Effective mass along ∇y from the ground state's density, in an oblique lattice with plane group p2

In the infinite continuum, H = −∇² + (∇²√ρ)/√ρ has ground state √ρ, where

ρ = 1 + 0.25 C₁ + 0.5 C₂
C₁ = cos y
C₂ = cos(x − y)

The coordinates are the phases of the reciprocal basis vectors, in which ∇² = ∂x² + 0.5∂x∂y + 1.25∂y². For small k along ∇y the lowest band is φ|k|². Bound φ = m/m*, which is also a mean-field condensate's superfluid fraction at this density.

Bounds are rounded outwards (lower ones down, upper ones up). Percentages come from the printed numbers.

For periodic u, the state √ρ exp(iκ(y + u)) has energy κ²J, where J = ⟨ρ|∇(y + u)|²⟩ is a mean over the cell. The best u is exact to order κ², so φ = min J/1.25. Term by term, 0.25 ≤ ρ ≤ 1.75, so φ ≥ 0.25. By Cauchy–Schwarz, any conserved current also gives a lower bound. A uniform one gives φ ≥ 1/⟨1/ρ⟩ ≥ 0.80. At fixed y, ρ averages to 1 + 0.25 cos y, so the best u(y) gives the harmonic mean of that, φ ≤ 0.969.

Any u has a residual r = ∇·ρ∇(y + u), and correcting it would lower J by exactly ⟨r (−∇·ρ∇)⁻¹ r⟩. Replacing ρ there by its extremes puts the minimum between J − R/0.25 and J − R/1.75, where R = ⟨r (−∇²)⁻¹ r⟩. These six waves are needed, with −∇²f = tf:

wave | t | mean square
f₁ = sin y | 1.25 | 1/2
f₂ = sin(x − y) | 1.75 | 1/2
f₃ = sin x | 1 | 1/2
f₄ = sin(x − 2y) | 5 | 1/2
f₅ = sin 2y | 5 | 1/2
f₆ = sin(2x − 2y) | 7 | 1/2

∇y·∇C₁ = −1.25 f₁ and ∇y·∇C₂ = f₂. So u = 0 has r = −0.3125 f₁ + 0.5 f₂ and R = 0.3125²×(1/2)/1.25 + 0.5²×(1/2)/1.75 ≈ 0.11049, giving 0.646 ≤ φ ≤ 0.950, which gains nothing from below. Next vary u in f₁ and f₂.

−∇·(C₁∇f₁) = (5/4) f₅
−∇·(C₂∇f₁) = (1/8) f₃ − (9/8) f₄
−∇·(C₁∇f₂) = (3/8) f₃ + (11/8) f₄
−∇·(C₂∇f₂) = (7/4) f₆

With coefficients c₁ and c₂, J = 1.25 + 0.3125 c₁ − 0.5 c₂ + 0.625 c₁² + 0.875 c₂². Near its minimum, u = −0.25 f₁ + 0.29 f₂ has J ≈ 1.1395 and
r = −0.0075 f₂ − 0.0115625 f₃ − 0.2403125 f₄ + 0.078125 f₅ − 0.25375 f₆.
Then R ≈ 0.01107 (its largest parts being 52% from f₄, 42% from f₆ and 5.5% from f₅), so 0.876 ≤ φ ≤ 0.907. The best u has the symmetry of ∇y·∇ρ, and all such waves up to a cutoff give:

symmetrized waves in u | J/1.25 ≤ | φ ≥ | φ ≤ | width/(1 − φ) | time
3 with t ≤ 1.75 | 0.912 | 0.877 | 0.907 | 30% | 1 ms
8 with t ≤ 5 | 0.907 | 0.888 | 0.904 | 16% | 9 ms
18 with t ≤ 11.75 | 0.9017 | 0.8973 | 0.9010 | 3.7% | 1 ms
40 with t ≤ 28 | 0.90018 | 0.90002 | 0.90016 | 0.14% | 1 ms
89 with t ≤ 61.25 | 0.9001208 | 0.9001151 | 0.9001200 | 0.0049% | 2 ms
196 with t ≤ 137 | 0.90011864 | 0.90011860 | 0.90011863 | 3.0×10⁻⁵% | 8 ms

So 1.11096467 ≤ m*/m ≤ 1.11096472. Second order in ρ − 1 gives 1 − 0.11049/1.25, which is provably too high, by about 12% of 1 − φ. Along ∇x, φ lies in [0.9544, 0.9545], so that direction is lighter.

Changing the modulation gives:

ρ | second order | certified φ
1 + 0.125 C₁ + 0.25 C₂ | 0.9779 | [0.9773, 0.9774]
1 + 0.5 C₂ | 0.9429 | [0.9387, 0.9388]
1 + 0.25 C₁ | 0.9688 | [0.9682, 0.9683]